Barta and Temple with polynomials for a quadratic-plus-quartic potential in a disc

(a) A particle in the unit disc, with ψ = 0 on the boundary, has H = −∇² + V with V = 8r² − 8r⁴ (ħ²/2m = 1). E₀ is its lowest energy with angular momentum ℓ = 1. Enclose E₀.
(b) As in (a), with V = 8r² − 12r⁴.
(c) As in (a), with V = 8r² − 30r⁴.

Bounds are rounded outwards (lower ones down, upper ones up), the second level without V is rounded down, and energy variances are rounded up. Gaps and percentages come from the rounded numbers as printed.

(a) Writing ψ = re^(iθ)f(r) makes f a radial function in 4 dimensions, with ∇²f = f″ + 3f′/r and weight r³.

If f > 0 inside, Barta's inequality gives E₀ ≥ inf U, where U = Hf/f.

For f = (1 − r²)(1 − r²/2) = 1 − 3r²/2 + r⁴/2, Hf = 12 − 4r² − 20r⁴ + 16r⁶ − 4r⁸, and
  (2 − r²)(U − 12) = 28r² − 24r⁴ + 8r⁶ = 8r²(r² − 3/2)² + 10r² ≥ 0
so E₀ ≥ 12.

For f = (1 − r²)(1 − 11r²/12 + 5r⁴/12) = 1 − 23r²/12 + 4r⁴/3 − 5r⁶/12, Hf = 46/3 − 24r² − 10r⁴/3 + 26r⁶ − 14r⁸ + 10r¹⁰/3, and
  (1 − r)(1 + r)(12 − 11r² + 5r⁴)(U − 46/3) = 194r²/3 − 856r⁴/3 + 1166r⁶/3 − 168r⁸ + 40r¹⁰ = r²(r² − 1/2)²[40(r² − 8/5)² + 728/5] + (8/3)r²(1 − r²)² ≥ 0
so E₀ ≥ 46/3 > 15.3333.

Without V the second level of this sector is j² > 49, with j the second zero of the Bessel function of order 1. As
  V = 8r² − 8r⁴ = 8r²(1 − r²) ≥ 0
H's second level is E₁ ≥ 49 = ρ. If E₁ ≥ ρ, then (H − E₀)(H − ρ) ≥ 0, so a state of mean energy η < ρ and variance σ² gives Temple's bounds η − σ²/(ρ − η) ≤ E₀ ≤ η.

For f = 1 − 15r²/8 + 9r⁴/8 − r⁶/4, (H − 16)f = −1 + 11r² − 29r⁴ + 28r⁶ − 11r⁸ + 2r¹⁰. Averaging over the normalized measure, ⟨rⁿ⟩ = 4/(n + 4). Then
  ‖f‖² = ⟨1 − 15r²/4 + 369r⁴/64 − 151r⁶/32 + 141r⁸/64 − 9r¹⁰/16 + r¹²/16⟩ = 1 − 5/2 + 369/128 − 151/80 + 47/64 − 9/56 + 1/64 = 379/4480
  (f, (H − 16)f) = ⟨−1 + 103r²/8 − 203r⁴/4 + 95r⁶ − 791r⁸/8 + 491r¹⁰/8 − 185r¹²/8 + 5r¹⁴ − r¹⁶/2⟩ = −1 + 103/12 − 203/8 + 38 − 791/24 + 491/28 − 185/32 + 10/9 − 1/10 = 157/10080
  ‖(H − 16)f‖² = ⟨1 − 22r² + 179r⁴ − 694r⁶ + 1479r⁸ − 1870r¹⁰ + 1466r¹² − 732r¹⁴ + 233r¹⁶ − 44r¹⁸ + 4r²⁰⟩ = 1 − 44/3 + 179/2 − 1388/5 + 493 − 3740/7 + 733/2 − 488/3 + 233/5 − 8 + 2/3 = 1/21
so η = 16 + (157/10080)/(379/4480) = 55204/3411 and σ² = (1/21)/(379/4480) − (628/3411)² < 0.529. Thus E₀ ≥ 55204/3411 − 0.529/(49 − 55204/3411) > 16.1679.

So 16.1679 ≤ E₀ ≤ 16.1842, a gap of 0.11% of the kinetic energy (14.7). Numerically (uncertified) E₀ ≈ 16.17902. On the same scale the lower bounds 12.0000, 15.3333 and 16.1679 miss it by 28%, 5.8% and 0.076%, and the upper by 0.035%.

(b) For f = (1 − r²)(1 − r²/2) = 1 − 3r²/2 + r⁴/2, Hf = 12 − 4r² − 24r⁴ + 22r⁶ − 6r⁸, and
  (2 − r²)(U − 12) = 28r² − 32r⁴ + 12r⁶ = 12r²(r² − 4/3)² + 20r²/3 ≥ 0
so E₀ ≥ 12.

For f = (1 − r²)(1 − 5r²/6 + r⁴/3) = 1 − 11r²/6 + 7r⁴/6 − r⁶/3, Hf = 44/3 − 20r² − 32r⁴/3 + 94r⁶/3 − 50r⁸/3 + 4r¹⁰, and
  (1 − r)(1 + r)(6 − 5r² + 2r⁴)(U − 44/3) = 124r²/3 − 500r⁴/3 + 652r⁶/3 − 100r⁸ + 24r¹⁰ = r²(r² − 1/2)²[24(r² − 19/12)² + 2239/48] + (1369/48)r²(r² − 53/74)² ≥ 0
so E₀ ≥ 44/3 > 14.6666.

As
  V + 4 = 4 + 8r² − 12r⁴ = (1 − r²)(4 + 12r²) ≥ 0
H's second level is E₁ ≥ 49 − 4 = 45 = ρ.

For f = 1 − 11r²/6 + 13r⁴/12 − r⁶/4, (H − 16)f = −4/3 + 34r²/3 − 32r⁴ + 104r⁶/3 − 15r⁸ + 3r¹⁰. Averaging over the normalized measure, ⟨rⁿ⟩ = 4/(n + 4). Then
  ‖f‖² = ⟨1 − 11r²/3 + 199r⁴/36 − 161r⁶/36 + 301r⁸/144 − 13r¹⁰/24 + r¹²/16⟩ = 1 − 22/9 + 199/72 − 161/90 + 301/432 − 13/84 + 1/64 = 5333/60480
  (f, (H − 16)f) = ⟨−4/3 + 124r²/9 − 488r⁴/9 + 1907r⁶/18 − 2089r⁸/18 + 1369r¹⁰/18 − 365r¹²/12 + 7r¹⁴ − 3r¹⁶/4⟩ = −4/3 + 248/27 − 244/9 + 1907/45 − 2089/54 + 1369/63 − 365/48 + 14/9 − 3/20 = −59/1680
  ‖(H − 16)f‖² = ⟨16/9 − 272r²/9 + 1924r⁴/9 − 7360r⁶/9 + 16648r⁸/9 − 7700r¹⁰/3 + 20068r¹²/9 − 1232r¹⁴ + 433r¹⁶ − 90r¹⁸ + 9r²⁰⟩ = 16/9 − 544/27 + 962/9 − 2944/9 + 16648/27 − 2200/3 + 5017/9 − 2464/9 + 433/5 − 180/11 + 3/2 = 23/330
so η = 16 + (−59/1680)/(5333/60480) = 83204/5333 and σ² = (23/330)/(5333/60480) − (2124/5333)² < 0.632. Thus E₀ ≥ 83204/5333 − 0.632/(45 − 83204/5333) > 15.5802.

So 15.5802 ≤ E₀ ≤ 15.6018, a gap of 0.15% of the kinetic energy (14.7). Numerically (uncertified) E₀ ≈ 15.59940. On the same scale the lower bounds 12.0000, 14.6666 and 15.5802 miss it by 24%, 6.3% and 0.13%, and the upper by 0.016%.

(c) For f = (1 − r²)(1 − 2r²/5) = 1 − 7r²/5 + 2r⁴/5, Hf = 56/5 − 8r²/5 − 206r⁴/5 + 226r⁶/5 − 12r⁸, and
  (1 − r)(1 + r)(5 − 2r²)(U − 56/5) = 352r²/5 − 1142r⁴/5 + 226r⁶ − 60r⁸ = r²(r² − 2/3)²(130 − 60r²) + 16r²(r² − 71/80)² + 71r²/3600 ≥ 0
so E₀ ≥ 56/5 = 11.2.

As
  V + 22 = 22 + 8r² − 30r⁴ = (1 − r²)(22 + 30r²) ≥ 0
H's second level is E₁ ≥ 49 − 22 = 27 = ρ.

For f = 1 − 3r²/2 + r⁴/2, (H − 13)f = −1 + 31r²/2 − 97r⁴/2 + 49r⁶ − 15r⁸. Averaging over the normalized measure, ⟨rⁿ⟩ = 4/(n + 4). Then
  ‖f‖² = ⟨1 − 3r² + 13r⁴/4 − 3r⁶/2 + r⁸/4⟩ = 1 − 2 + 13/8 − 3/5 + 1/12 = 13/120
  (f, (H − 13)f) = ⟨−1 + 17r² − 289r⁴/4 + 259r⁶/2 − 451r⁸/4 + 47r¹⁰ − 15r¹²/2⟩ = −1 + 34/3 − 289/8 + 259/5 − 451/12 + 94/7 − 15/8 = −3/140
  ‖(H − 13)f‖² = ⟨1 − 31r² + 1349r⁴/4 − 3203r⁶/2 + 15605r⁸/4 − 5218r¹⁰ + 3856r¹² − 1470r¹⁴ + 225r¹⁶⟩ = 1 − 62/3 + 1349/8 − 3203/5 + 15605/12 − 10436/7 + 964 − 980/3 + 45 = 211/840
so η = 13 + (−3/140)/(13/120) = 1165/91 and σ² = (211/840)/(13/120) − (18/91)² < 2.28. Thus E₀ ≥ 1165/91 − 2.28/(27 − 1165/91) > 12.641.

So 12.641 ≤ E₀ ≤ 12.803, a gap of 1.1% of the kinetic energy (14.9). Numerically (uncertified) E₀ ≈ 12.7638. On the same scale the lower bounds 11.200 and 12.641 miss it by 10% and 0.82%, and the upper by 0.26%.